He⁺ in an anisotropic trap, m = 1: finding a lower bound with a short, complete proof

An electron moves at distance r from a charge 2 fixed at the origin, and at distance ρ from the z axis. A harmonic trap centred on the origin has frequency 1.5 along z and 5 across. E is the lowest level with angular momentum 1 about the z axis. In atomic units
  H = −∇²/2 + V, with V = −2/r + 25ρ²/2 + 9z²/8.
A large variational calculation gives a computed E, which guides the searches but is not used in the proofs. The task is to prove a lower bound without a basis set, and to find an upper bound.

The configurations are 0 ≤ ρ ≤ r, and V = −2/r + 9r²/8 + 91ρ²/8. The lowest state is unique and has no nodes beyond those that its symmetry forces, so it is χ times a function of r and ρ, where χ = x + iy. As ∇²χ = 0, ∇²(χf) = χΔf, where Δf = ∇²f + 2∇χ·∇f/χ. Then
  |∇r|² = 1, |∇ρ|² = 1, ∇r·∇ρ = ρ/r, Δr = 4/r, Δρ = 3/ρ.

The local energy of φ = χ exp(−S) is
  W = Hφ/φ = V + ΔS/2 − |∇S|²/2.
For any state ψ of this form, integration by parts gives ⟨ψ|H − W|ψ⟩ = ∫|∇ψ − ψ∇φ/φ|²/2 ≥ 0, so E ≥ inf W (Barta's inequality). Here S must be finite inside the region. It may have cusps, but no kink across a surface, which would add a delta function to W. To be checked by hand, the proof must be short, so allow at most 25 terms in the numerator of W minus a constant, as one fraction in r and ρ. Limits are for ε → 0⁺. Proved bounds are rounded outwards.

A beam search adds simple terms to S one at a time, within that limit, with constants sized from the variational calculation. At each step it keeps up to three forms of S, judged by their gap to the computed E and the length of the numerator, and in all it tries about 270. The steps below retrace the winning form, and show in hindsight that all but the last fall short of the final bound. Each new term is compared with others that are picked afterwards, from those that do clearly worse, or from the best few of those that are too long for the search.

Start with S = αr, for which
  W = 2(α − 1)/r − α²/2 + 9r²/8 + 91ρ²/8.
A search over simple configurations finds a few that bound inf W from above.
  At r = 0.6, ρ = 0.2 (at 19° to the axis), W is W₁ = −α²/2 + 10α/3 − 371/150.
  At r = 0.8, ρ = 0.4 (at 30° to the axis), W is W₂ = −α²/2 + 5α/2 + 1/25.
So inf W ≤ W₁/2 + W₂/2 = −α²/2 + 35α/12 − 73/60 = 4373/1440 − (12α − 35)²/288. Whatever the coefficients, that is at most 3.1.

Some candidates for a term βf, with all the coefficients optimized (computed):
  f | terms in the numerator | best β | inf W
  ln(1 + ρ²) | 10 | 1.5 | 6.1
  ρ⁴/(1 + r)³ | 32 | no gain (meaning under about 1% of what is left to gain)
  ρ² | 5 | 2.0 | 6.7
Another candidate within the limit, rρ²/(0.3 + r), does better at this step. But the winning form has f = ρ², for which Δf = 8, so that S = αr + βρ² and
  W = 2(α − 1)/r + 4β − α²/2 − 2αβρ²/r + 9r²/8 + (91 − 16β²)ρ²/8.
A search over simple configurations finds one that bounds inf W from above.
  At r = 0.6, ρ = 0.6 (perpendicular to the axis), W is W₁ = −α²/2 − 6αβ/5 − 18β²/25 + 10α/3 + 4β + 7/6.
So inf W ≤ W₁ = 121/18 − (15α + 18β − 50)²/450. Whatever the coefficients, that is at most 6.73.

Some candidates for a term γf, with all the coefficients optimized (computed):
  f | terms in the numerator | best γ | inf W
  r² | 6 | 0.64 | 7.34
  ρ⁴/r³ | 12 | −0.16 | 7.08
  ρ⁴/(1 + r²) | 34 | 0.57 | 6.98
  (r² − ρ²)²/r² | 12 | no gain
The winning form has f = r², for which Δf = 10, so that S = αr + βρ² + γr² and
  W = 2(α − 1)/r + 4β + 5γ + 9r²/8 + (91 − 16β²)ρ²/8 − (α + 2γr)²/2 − 2βρ²(α + 2γr)/r.
A search over simple configurations finds a few that bound inf W from above.
  At r = ε, ρ = ε (at the origin, perpendicular to the axis), εW tends to C₁ = 2α − 2, which must not be negative.
  At r = 0.6, ρ = 0.6 (perpendicular to the axis), W is W₁ = −α²/2 − 6αβ/5 − 6αγ/5 − 18β²/25 − 36βγ/25 − 18γ²/25 + 10α/3 + 4β + 5γ + 7/6.
  At r = 1.2, ρ = 0 (along the axis), W is W₂ = −α²/2 − 12αγ/5 − 72γ²/25 + 5α/3 + 4β + 5γ − 7/150.
So inf W ≤ 43W₁/50 + 7W₂/50 + 13C₁/40 = −α²/2 − 129αβ/125 − 171αγ/125 − 387β²/625 − 774βγ/625 − 639γ²/625 + 15α/4 + 4β + 5γ + 867/2500, which is concave. Whatever the coefficients, that is at most 7.43.

Some candidates for a term δf, with all the coefficients optimized (computed):
  f | terms in the numerator | best δ | inf W
  ρ²/(1 + r) | 17 | −0.68 | 7.59
  ρ⁴/(0.3 + r)³ | 36 | −0.21 | 7.46
  (r² − ρ²)²/r² | 12 | −0.10 | 7.44
  ρ²/(1 + r²) | 25 | −0.35 | 7.57
The winning form has f = ρ²/(1 + r), for which Δf = 8/(1 + r) − 8ρ²/(r(1 + r)²) + 2ρ²/(1 + r)³, so that S = αr + βρ² + γr² + δρ²/(1 + r).
The optimum has α ≈ 1.02, β ≈ 1.81, γ ≈ 0.635 and δ ≈ −0.677, and gives inf W ≈ 7.591. To leave room to round the coefficients, aim for E ≥ 7.59. No short proof of that is found, nor of E ≥ 7.57, so settle for E ≥ 7.55.

Round the coefficients to fractions one at a time, optimizing the rest again. Repeat with larger denominators, and keep the shortest proof found. With S = 31r/30 + 9ρ²/5 + 19r²/30 − 2ρ²/(3(1 + r)),
  ∂S/∂r = 31/30 + 19r/15 + 2ρ²/(3(1 + r)²) = (31 + 100r + 107r² + 20ρ² + 38r³)/(30(1 + r)²)
  ∂S/∂ρ = 18ρ/5 − 4ρ/(3(1 + r)) = 2ρ(17 + 27r)/(15(1 + r))
  ΔS = 62/(15r) + 311/15 − 16/(3(1 + r)) + 16ρ²/(3r(1 + r)²) − 4ρ²/(3(1 + r)³)
Multiply W − 7.55 by D = 1800r(1 + r)⁴, which is positive, one part at a time:
  D(V − 7.55) = −3600 − 27990r − 75960r² − 93915r³ + 20475rρ² − 49860r⁴ + 81900r²ρ² − 1440r⁵ + 122850r³ρ² + 8100r⁶ + 81900r⁴ρ² + 2025r⁷ + 20475r⁵ρ²
  DΔS/2 = 3720 + 28740r + 82560r² + 4800ρ² + 112440r³ + 8400rρ² + 73560r⁴ + 3600r²ρ² + 18660r⁵
  D|∇S|²/2 = r(31 + 100r + 107r² + 20ρ² + 38r³)² + 8ρ²(1 + r)(17 + 27r)(31 + 100r + 107r² + 20ρ² + 38r³) + 16rρ²(1 + r)²(17 + 27r)²
    = 961r + 6200r² + 4216ρ² + 16634r³ + 30376rρ² + 23756r⁴ + 84384r²ρ² + 2720ρ⁴ + 19049r⁵ + 114376r³ρ² + 7440rρ⁴ + 8132r⁶ + 76024r⁴ρ² + 4320r²ρ⁴ + 1444r⁷ + 19872r⁵ρ²
  N = D(W − 7.55) = 120 − 211r + 400r² + 584ρ² + 1891r³ − 1501rρ² − 56r⁴ + 1116r²ρ² − 2720ρ⁴ − 1829r⁵ + 8474r³ρ² − 7440rρ⁴ − 32r⁶ + 5876r⁴ρ² − 4320r²ρ⁴ + 581r⁷ + 603r⁵ρ²
W is lowest near r = 1.3, ρ = 0, so try simple squares, including some that are small there, along with factors that can't be negative in any configuration, and choose among them by linear programming:
  N = 230r(2 − r²)²(r² − ρ²) + r²(3 − 2r²)²(5 + 78r) + 470ρ²(1 − 2r²)² + (2 − 3r)²(60 + 78ρ² + 13r⁵ + 81rρ⁴)/3 + (269r + 2720ρ² + 7548rρ² + 3996r²ρ² + 243r³ρ²)(r² − ρ²) + 40 + 29r + 175r² + 10ρ² + 4r⁴ + 42r²ρ² + 29r⁵/3 + 6r³ρ² + 590r⁵ρ²
In the final forms, every term is a product of squares and of factors that are nonnegative in the allowed ranges, so W ≥ 7.55 everywhere, and E ≥ 7.55.

For an upper bound, try ψ = χP exp(−S), with S = αr and P a polynomial. With the parameters optimized (computed), a constant polynomial gives 8.7308. Add up to three more terms, one at a time, for as long as each closes at least 5% of the gap to the computed E and leaves the working short.
For the first of them, eight candidates are tried. The best, and a few of those that do clearly worse, would give:
  r²: 7.9986
  r³: 8.0219
  rρ²: 8.3615
Keep r².
The other seven are tried for the next term, and are listed in the same way:
  rρ²: 7.7048
  ρ⁴: 7.7900
  r: 7.9935
  r² − ρ²: 7.8888
  r³: 7.9632
Keep rρ².
The other six are tried for the next term, and are listed in the same way:
  r² − ρ²: 7.7033
  ρ⁴: 7.6769
  r³: 7.6994
  r: 7.7029
Keep ρ⁴.

Take S = 5r and P = 1 + 17r² − 17rρ² + 4ρ⁴. By the variational principle E ≤ ⟨WP² + |∇P|²/2⟩/⟨P²⟩, where ⟨X⟩ is the mean of X with weight |χ|² exp(−2S). Here
  W = V + ΔS/2 − |∇S|²/2 = 8/r − 25/2 + 9r²/8 + 91ρ²/8
  P² = 1 + 34r² − 34rρ² + 289r⁴ + 8ρ⁴ − 578r³ρ² + 425r²ρ⁴ − 136rρ⁶ + 16ρ⁸
  |∇P|²/2 = 578r² − 1734rρ² + 578r²ρ² + 2533ρ⁴/2 − 544rρ⁴ − 272ρ⁶/r + 128ρ⁶
Averaged over directions with weight |χ|², ρ² → 4r²/5, ρ⁴ → 24r⁴/35, ρ⁶ → 64r⁶/105, ρ⁸ → 128r⁸/231 and ρ¹⁰ → 512r¹⁰/1001. The radial integral has the weight r⁴, with r from 0 to ∞. Every integrand is then a polynomial times an exponential, and ∫rⁿ exp(−kr) = n!/kⁿ⁺¹.
With the exact means, ⟨P²⟩ ≈ 17.0931 and ⟨WP² + |∇P|²/2⟩ ≈ 131.247, which proves E ≤ 7.6784.

Together, 7.55 ≤ E ≤ 7.6784, a window of 0.1284.